Weighted clusters for the SU(4) Heisenberg model on the square lattice

SU(4) spins, each with four colours, sit on the infinite square lattice. Its 2D cell has one site (A), and A(1,0) is A shifted by (1,0) cells. Each cell's two bonds are equivalent, with J = 1: A–A(1,0), A–A(0,1).
H = Σ J Pᵢⱼ counts each bond once. Pᵢⱼ swaps two sites' colours. Bound the ground-state energy per site, e.

Bounds are rounded outwards (lower ones down, upper ones up), and a tiny safety margin can shift even round values. Unless stated otherwise, gaps and percentages come from the printed numbers.

Let p be the mean of ⟨P⟩ over the bonds. Then e = 2p. The contents of Young diagrams with at most four rows show 4p ≥ −3 on a four-arm star (A, A(1,0), A(−1,0), A(0,1), A(0,−1)). Multiplying by 0.5 gives e ≥ −1.5000.

Any state bounds e from above. These repeat a unit along the given cell vectors, perhaps with commuting or disjoint gates on top, so that interval arithmetic can evaluate them on the infinite lattice.
optimized unit | repeated by | e ≤
two unentangled spins | (1,1) (1,−1) | 10⁻⁶
one 8-site cluster | (2,2) (2,−2) | −0.8049
one 8-site cluster joined by four 2-site gates | (3,−2) (1,2) | −0.8269

For Anderson's cluster bound, spread one cell's total coupling, 2 for p, over the matching terms in a cluster, to make an operator W. Averaged over its symmetry copies, ⟨W⟩ = e in the ground state, so e ≥ λ for its lowest eigenvalue λ. The weights can be tuned, and other terms added with weights that cancel over equivalent places, since neither changes that average. These are five of 23 clusters tried with tuned weights, each the best trade-off of bound and simplicity in its size range, except IV, picked as a weaker contrast:
I, A with its four neighbours: A, A(1,0), A(−1,0), A(0,1), A(0,−1)
II, A with its four neighbours and two further sites: A, A(−1,0), A(1,0), A(0,1), A(0,−1), A(−1,1), A(−1,−1)
III, a square with four of its eight neighbours: A, A(1,0), A(1,1), A(0,1), A(−1,0), A(1,2), A(−1,1), A(0,2)
IV, a bond with two of its six neighbours and four further sites: A, A(1,0), A(−1,0), A(2,0), A(−2,0), A(3,0), A(−3,0), A(4,0)
V, a square with six of its eight neighbours: A, A(1,0), A(1,1), A(0,1), A(−1,0), A(1,2), A(−1,1), A(0,2), A(0,−1), A(2,1)

The table has certified lower bounds on e, with the number of free weights in brackets. The gap is from a row's best bound to the best trial state's energy, relative to 1.3269, that state's depth below the infinite-temperature energy 0.5.
cluster | sites | bonds | equal weights | tuned weights | added pair terms | added three-site terms | gap | seconds
I | 5 | 4 | −1.5001 | none free | none free | none free | 51% | <0.1
II | 7 | 8 | −1.3809 | −1.3118 (4) | −1.2861 (9) | −1.2268 (23) | 30% | 0.8
III | 8 | 10 | −1.4426 | −1.2716 (4) | −1.2283 (11) | −1.1996 (32) | 28% | 1
IV | 8 | 7 | −1.7901 | −1.7303 (3) | −1.7303 (9) | −1.7303 (25) | 68% | 0.5
V | 10 | 12 | −1.3062 | −1.2042 (5) | −1.1508 (18) | not run | 24% | 6
On V, tuned weights close 21% of the gap from −1.3062 and added pair terms 11%. The 7 sites of II beat the 8 of IV by 0.5035.

Number the sites of V from 1 to 10. Each row's terms share its weight evenly.
for | terms | equal weight | mean in a ground state of that W | tuned weight
p | 1–2, 2–3 | 1/3 | −0.598 | 0.29
p | 1–4, 3–4 | 1/3 | −0.288 | 0.73
p | 1–5, 3–6 | 1/3 | −0.765 | 0.23
p | 1–9, 3–10 | 1/3 | −0.788 | 0.21
p | 4–7, 4–8 | 1/3 | −0.695 | 0.41
p | 5–7, 6–8 | 1/3 | −0.784 | 0.13
Equal weights let p be −0.788 on 1–9 but −0.288 on the equivalent 1–4. Tuning gives these two terms the weights 0.11 and 0.37, and both means become −0.602 in a mixture of the tuned W's lowest states. For the Young diagrams [3,3,2,2], [4,2,2,2], [3,3,3,1], [4,3,2,1], [5,2,2,1], W's lowest levels are −1.2042, −1.2009, −1.1757, −1.1658, −1.1498, and no other sector goes below the least of them. With these rounded weights, interval Cholesky factorization proves W ≥ −1.2043, so e ≥ −1.2043. The table's −1.2042 comes from a separate certificate, with the weights tuned to seven decimals.

That optimum still tells apart operators that the lattice makes equivalent. Added terms equalize the sets (a), (b) and (c) in turn, each the best of up to four tried, using twelve of the 13 further free weights.
set | added terms | mean just before its turn | weight
(a) | P on 1–3 | 0.065 | 0.0278
(a) | P on 1–7, 3–8 | −0.107 | −0.0364
(a) | P on 2–4 | 0.130 | 0.027
(a) | P on 2–9, 2–10 | −0.411 | −0.0425
(a) | P on 4–5, 4–6 | 0.150 | 0.0814
(a) | P on 5–9, 6–10 | −0.491 | −0.0354
(a) | P on 7–8 | −0.164 | −0.0219
(b) | P on 1–8, 3–7 | 0.027 | −0.0127
(b) | P on 2–5, 2–6 | −0.203 | −0.0447
(b) | P on 4–9, 4–10 | 0.215 | 0.0574
(c) | P on 1–6, 3–5 | 0.397 | 0.0037
(c) | P on 1–10, 3–9 | 0.377 | −0.0133
(c) | P on 2–7, 2–8 | 0.407 | 0.0083
(c) | P on 5–8, 6–7 | 0.428 | 0.0077
(c) | P on 7–9, 8–10 | 0.357 | −0.0064
The six earlier weights are now 0.2578, 0.6488, 0.2808, 0.2668, 0.4915, 0.0543. With this rounding, W ≥ −1.1508, so e ≥ −1.1508, a gain of 0.0535. With unrounded weights, the three steps bring 77%, 22% and 1% of the gain.

So −1.1508 ≤ e ≤ −0.8269, which is 0.8269 to 1.1508 below the unentangled state's 0. Diagonalizing 8 sites with periods (2,2) (2,−2) gives an uncertified −1.0000.